Bound states of a waveguide link with two leads

A · ·
B C D
↓ · ↓

The lettered columns are 2, 2 and 2 wide, and the rows, from the top, 3 and 3 high. Each arrow continues its row or column to infinity. With hard walls, bound the eigenvalues λₙ of −∇² below the continuum.

Bounds are rounded outwards (lower ones down, upper ones up). Gaps and binding energies come from the printed numbers.

The leads are 2 wide, so the continuum's edge is π²/4 = 2.467401. Cutting off the leads and separating these pieces, with Neumann conditions on all sides that aren't entirely wall, can only lower any level that lies below the edge:

piece | size | hard on | levels/π²
A | 2×3 | left, right, top | too high: (1/2)² + (1/6)² = 5/18
BCD | 6×3 | left, right | (1/6)² + 0 = 1/36; (1/3)² + 0 = 1/9; (1/6)² + (1/3)² = 5/36; (1/3)² + (1/3)² = 2/9; too high: (1/2)² + 0 = 1/4

With four values below 1/4, at most four levels lie there. Hard walls around BCD (6×3, with 5/36 and 2/9) prove at least two.

Cut each lead off. A hard wall at the cut raises the levels. A Robin wall with the coefficient κ = √(t − ε), where t is that lead's threshold, can only lower any level that lies below the energy ε. With ε at the edge, finite elements (Lehmann–Goerisch from below, Ritz from above) bracket the count:

lead kept, in widths | Robin levels ≥ | hard levels ≤ | count | time
0 | 1.117, 1.626, 2.789 | 1.314, 2.036, 2.966 | 2 | 0.4 s
1/2 | 1.211, 1.780, 2.678 | 1.230, 1.852, 2.878 | 2 | 0.2 s
3/2 | 1.220, 1.812, 2.556 | 1.221, 1.815, 2.786 | 2 | 0.2 s

Putting ε at each level gives the lower bounds below, and trial tails that decay at the rate κ give the upper ones. Binding is the edge minus the upper bound.

n | κ | lower | upper | binding/edge | gap/binding
1 | 1.116 | 1.22024 | 1.22026 | 50.5% | 0.0016%
2 | 0.8085 | 1.81355 | 1.81357 | 26.5% | 0.0031%

So exactly two levels lie below the edge. The maps give the trial probabilities in percent (uncertified), with the sign of ψ, or ± where both signs matter.

n = 1, with 2% in the leads:
 1  ·  ·
29 51 17

n = 2, with 7% in the leads:
 −2   ·   ·
−35 ±15 +41